A lower bound from overlapping impurity models for a C₁₂H₁₂ hydrocarbon with one hexagon in the Hubbard model

The molecule is C₁₂H₁₂, with the SMILES C=CC1=CC(=C)C(=C)C(C=C)=C1. Its 12 carbons, numbered in that order, have one π orbital each, and the 12 bonds are 1–2–3–4–5–6, 7–8, 9–10–11, 3–12, 5–7, 7–9 and 9–12. The Hamiltonian is H = −t Σ hᵢⱼ + U Σ nᵢ↑nᵢ↓, where hᵢⱼ = Σσ (c†ᵢσ cⱼσ + h.c.) hops along a bond. Here t = 1 and U = 4, so energies are in units of t.

We bound E₀, the lowest energy of this finite lattice model with 12 π electrons, by writing H as small impurity models plus free electrons.

Bounds are rounded outwards (lower ones down, upper ones up). Gaps and their percentages come from the printed numbers.

The Hückel levels are ±2.337, ±1.677, ±1.521, ±0.864, ±0.777 and ±0.250, so 12 free electrons close a shell below a gap of 0.500. The best determinant found, which breaks spin symmetry with |n↑ − n↓| up to 0.89, gives −5.536 and a Lanczos vector of spin 0 over 853,776 determinants gives E₀ ≤ −6.822. The difference, 1.286, serves as the correlation energy.

Let P be the spin-summed density matrix of free electrons at a temperature τ. For τ = 1, the best of seven tried for single atoms, the chemical potential is 0.00 and the occupations, each rounded from its full value, are 1.82, 1.69, 1.64, 1.41, 1.37, 1.12, 0.88, 0.63, 0.59, 0.36, 0.31 and 0.18. In P, atom i is tied to just one other orbital, its bath fᵢ ∝ Σ Pᵢⱼcⱼ over j ≠ i. Since 4n↑n↓ = 2(n − 1)² + 2(n − 1), we take from H, for each atom, the two-orbital piece 2(nᵢ − 1)² − vΣσ(c†ᵢσfᵢσ + h.c.), with fᵢ normalized. What remains has no interaction, and the lowest energies of all the parts add up to a lower bound, although the fᵢ overlap. A piece's lowest energy is 1 − √(1 + 4v²). Below, fᵢ is row i of 100P, rounded and without its smallest entries; v is tuned; and the slack is the piece's mean in the trial state less its bound.

atom | fᵢ ∝ | v | energy ≥ | slack
1 | 44c₂ − 3c₄ − 3c₁₂ | 0.43 | −0.3190 | 0.036
2 | 44c₁ + 38c₃ − 2c₅ − 2c₉ | 0.71 | −0.7368 | 0.109
3 | 39c₄ + 39c₁₂ + 38c₂ − 4c₇ − 2c₆ − 2c₁₀ | 0.77 | −0.8362 | 0.169
4 | 39c₃ + 39c₅ − 5c₉ − 3c₁ − 2c₈ | 0.52 | −0.4428 | 0.134
5 | 41c₆ + 39c₄ + 36c₇ − 5c₁₂ − 2c₂ − 2c₁₀ | 0.84 | −0.9551 | 0.152
6 | 41c₅ − 3c₈ − 2c₃ − 2c₉ | 0.4 | −0.2807 | 0.084
7 | 41c₈ + 36c₅ + 36c₉ − 4c₃ − 3c₁₁ | 0.74 | −0.7862 | 0.143
8 | 41c₇ − 3c₆ − 3c₁₀ − 2c₄ − 2c₁₂ | 0.42 | −0.3060 | 0.079
9 | 39c₁₂ + 38c₁₀ + 36c₇ − 5c₄ − 2c₂ − 2c₆ | 0.75 | −0.8028 | 0.176
10 | 43c₁₁ + 38c₉ − 3c₈ − 2c₃ − 2c₅ | 0.63 | −0.6087 | 0.096
11 | 43c₁₀ − 3c₇ − 3c₁₂ | 0.46 | −0.3589 | 0.040
12 | 39c₃ + 39c₉ − 5c₅ − 3c₁ − 3c₁₁ − 2c₈ | 0.52 | −0.4428 | 0.126

The 12 pieces add up to at least −6.876. H's one-body matrix less theirs has eigenvalues e = ±0.525, ±0.161, ±0.100, ±0.004, ±0.002 and ±0.001, and the remainder is Σ e(n − 1) over those orbitals. With 12 electrons Σ e(n − 1) is at least −1.586, so E₀ ≥ −1.586 − 6.876 = −8.462. The 12 pieces' slacks add up to 1.344, which is 82% of the 1.64 between this and the upper bound. The pieces take so much hopping that the gap at the Fermi level shrinks from 0.500 to almost nothing in the remainder.

With P unrounded, τ sets how far the baths reach. A piece can also be a bond with its baths (orthogonalized to it and each other), any one-body terms and tuned shares of U. Each bound is found and verified in about 0.2 s for atoms and 1.0 s for bonds, and gaps are shares of the correlation energy.

τ | neighbours' share of Σ Pᵢⱼ², i ≠ j | E₀ ≥ from 12 atoms | gap | E₀ ≥ from 12 bonds | gap
0.1 | 86% | −9.629 | 218% | −7.751 | 72%
0.2 | 90% | −9.208 | 186% | −7.725 | 70%
0.3 | 93% | −8.910 | 162% | −7.647 | 64%
0.5 | 96% | −8.579 | 137% | −7.444 | 48%
0.7 | 98% | −8.461 | 127% | −7.340 | 40%
1 | 99% | −8.433 | 125% | −7.288 | 36%
2 | 99.9% | −8.504 | 131% | −7.366 | 42%

Without baths, the bounds and gaps are −14.853 (624%) for atoms, −11.497 (364%) for bonds, −8.921 (163%) for triples and −7.633 (63%) for connected sets of four. At best, −7.288 ≤ E₀ ≤ −6.822. At other U, the best of those temperatures give:

U | best determinant | E₀ ≤ | τ | E₀ ≥ from atoms | gap | τ | E₀ ≥ from bonds | gap
0.5 | −13.352 | −13.420 | 0.1 | −13.604 | 271% | 0.1 | −13.457 | 54%
1 | −11.852 | −12.121 | 0.3 | −12.592 | 175% | 0.1 | −12.229 | 40%
2 | −9.056 | −9.910 | 0.5 | −10.919 | 118% | 0.5 | −10.230 | 37%
8 | −2.938 | −3.902 | 2 | −5.409 | 156% | 2 | −4.295 | 41%